Single positivity conditions for spinless fermions on a bow tie

The c are fermion operators, and n = c†c. There are N particles. Enclose the lowest eigenvalue E₀ of
  (a) H = 8n₁n₂ + 8n₁n₃ + 8n₂n₃ + 8n₃n₄ + 8n₃n₅ + 8n₄n₅ + (c†₁c₂ + c†₁c₃ + c†₂c₃ + c†₃c₄ + c†₃c₅ + c†₄c₅ + h.c.); N = 2
  (b) H = 6n₁n₂ + 6n₁n₃ + 6n₂n₃ + 6n₃n₄ + 6n₃n₅ + 6n₄n₅ − (c†₁c₂ + c†₁c₃ + c†₂c₃ + c†₃c₄ + c†₃c₅ + c†₄c₅ + h.c.); N = 2

Bounds are rounded outwards (lower ones down, upper ones up). Percentages come from the rounded numbers as printed.

(a) H is unchanged by complex conjugation and the site permutations (1 4 2 5) and (1 2). Average the ground state over the group that these generate, and write ≃ between operators that then have equal means. Then H ≃ 4c†₁c₂ + 8c†₁c₃ + 16n₁n₂ + 32n₁n₃. The aim is to write this as a constant plus positive multiples of operators P with ⟨P⟩ ≥ 0. Below, |A|² is A†A. The standard conditions D, Q and G are A†A for A made of cc, c†c† and c†c, while T1 and T2 are A†A + AA† for ccc and c†cc.

With inequalities on single sites and bonds, the operators are
  P₁ = 2 − Σn ≃ 2 − 4n₁ − n₃ (mean 0)
  P₂ = n₁n₂ (D)
  P₃ = |n₁(1 − n₂) + c†₁c₂|² = n₁ + n₂ − 2n₁n₂ + (c†₁c₂ + h.c.) ≃ 2n₁ + 2c†₁c₂ − 2n₁n₂
  P₄ = n₁n₃ (D)
  P₅ = (1 − n₁)(1 − n₃) = 1 − n₁ − n₃ + n₁n₃ (Q)
  P₆ = |n₁(1 − n₃) + c†₁c₃|² = n₁ + n₃ − 2n₁n₃ + (c†₁c₃ + h.c.) ≃ n₁ + n₃ + 2c†₁c₃ − 2n₁n₃
Then 3H ≃ 4P₁ + 60P₂ + 6P₃ + 112P₄ + 8P₅ + 12P₆ − 16, so E₀ ≥ −16/3 ≥ −5.3334.

Allowing triangles too, the new operators are
  P₇ = |c₁ + c₂ + c₃|² = n₁ + n₂ + n₃ + (c†₁c₂ + c†₁c₃ + c†₂c₃ + h.c.) ≃ 2n₁ + n₃ + 2c†₁c₂ + 4c†₁c₃
  P₈ = n₁n₂n₃ + (1 − n₁)(1 − n₂)(1 − n₃) = 1 − n₁ − n₂ − n₃ + n₁n₂ + n₁n₃ + n₂n₃ ≃ 1 − 2n₁ − n₃ + n₁n₂ + 2n₁n₃ (T1)
Then H ≃ 14P₂ + 28P₄ + 2P₇ + 2P₈ − 2, so E₀ ≥ −2.

For an upper bound, take the state (unnormalized; a ket lists its sites' occupations, and its own creation operators stand in the order of those sites):
  |10010⟩ − |10001⟩ − |01010⟩ + |01001⟩ on sites 1, 2, 3, 4 and 5, with ⟨c†₁c₂⟩ = ⟨c†₄c₅⟩ = −1/2, ⟨c†₁c₃⟩ = ⟨c†₂c₃⟩ = ⟨c†₃c₄⟩ = ⟨c†₃c₅⟩ = ⟨n₁n₂⟩ = ⟨n₁n₃⟩ = ⟨n₂n₃⟩ = ⟨n₃n₄⟩ = ⟨n₃n₅⟩ = ⟨n₄n₅⟩ = 0
This gives 4·(−1/2) = −2 from the hopping and 0 from the interaction. So ⟨H⟩ = −2. The bounds meet, so E₀ = −2.

(b) Average as before. Then H ≃ −4c†₁c₂ − 8c†₁c₃ + 12n₁n₂ + 24n₁n₃.

With inequalities on single sites and bonds, the operators are
  P₁ = 2 − Σn ≃ 2 − 4n₁ − n₃ (mean 0)
  P₂ = n₁n₂ (D)
  P₃ = |n₁(1 − n₂) − c†₁c₂|² = n₁ + n₂ − 2n₁n₂ − (c†₁c₂ + h.c.) ≃ 2n₁ − 2c†₁c₂ − 2n₁n₂
  P₄ = n₁n₃ (D)
  P₅ = (1 − n₁)(1 − n₃) = 1 − n₁ − n₃ + n₁n₃ (Q)
  P₆ = |n₁(1 − n₃) − c†₁c₃|² = n₁ + n₃ − 2n₁n₃ − (c†₁c₃ + h.c.) ≃ n₁ + n₃ − 2c†₁c₃ − 2n₁n₃
Then 3H ≃ 4P₁ + 48P₂ + 6P₃ + 88P₄ + 8P₅ + 12P₆ − 16, so E₀ ≥ −16/3 ≥ −5.3334.

Allowing triangles too, the new operators are
  P₇ = Σn − 2 ≃ −2 + 4n₁ + n₃ (mean 0)
  P₈ = |n₁(1 − n₃) − 2c†₁c₃|² = n₁ + 4n₃ − 5n₁n₃ − (2c†₁c₃ + h.c.) ≃ n₁ + 4n₃ − 4c†₁c₃ − 5n₁n₃
  P₉ = |n₁(1 − n₃) − 3c†₁c₃|² = n₁ + 9n₃ − 10n₁n₃ − (3c†₁c₃ + h.c.) ≃ n₁ + 9n₃ − 6c†₁c₃ − 10n₁n₃
  P₁₀ = |2c†₁ + 2c†₂ + c†₃|² = 9 − 4n₁ − 4n₂ − n₃ − (4c†₁c₂ + 2c†₁c₃ + 2c†₂c₃ + h.c.) ≃ 9 − 8n₁ − n₃ − 8c†₁c₂ − 8c†₁c₃
  P₁₁ = n₁n₂n₃ + (1 − n₁)(1 − n₂)(1 − n₃) = 1 − n₁ − n₂ − n₃ + n₁n₂ + n₁n₃ + n₂n₃ ≃ 1 − 2n₁ − n₃ + n₁n₂ + 2n₁n₃ (T1)
Then 50H ≃ 320P₄ + 341P₇ + 8P₈ + 28P₉ + 25P₁₀ + 600P₁₁ − 143, so E₀ ≥ −2.86.

For an upper bound, take the state:
  |10100⟩ + 4|10010⟩ + 4|10001⟩ + |01100⟩ + 4|01010⟩ + 4|01001⟩ + |00110⟩ + |00101⟩ on sites 1, 2, 3, 4 and 5, with ⟨c†₁c₂⟩ = ⟨c†₄c₅⟩ = 33/68, ⟨c†₁c₃⟩ = ⟨c†₂c₃⟩ = ⟨c†₃c₄⟩ = ⟨c†₃c₅⟩ = 2/17, ⟨n₁n₂⟩ = ⟨n₄n₅⟩ = 0, ⟨n₁n₃⟩ = ⟨n₂n₃⟩ = ⟨n₃n₄⟩ = ⟨n₃n₅⟩ = 1/68
This gives −4·(33/68) − 8·(2/17) = −49/17 from the hopping and 24·(1/68) = 6/17 from the interaction. So ⟨H⟩ = −43/17 ≤ −2.5294.

Hence −2.86 ≤ E₀ ≤ −2.5294, a gap of 11% of the energy that the trial state gains by hopping (2.882). Numerically (uncertified) E₀ ≈ −2.5311, so the lower bound has over 99% of the slack.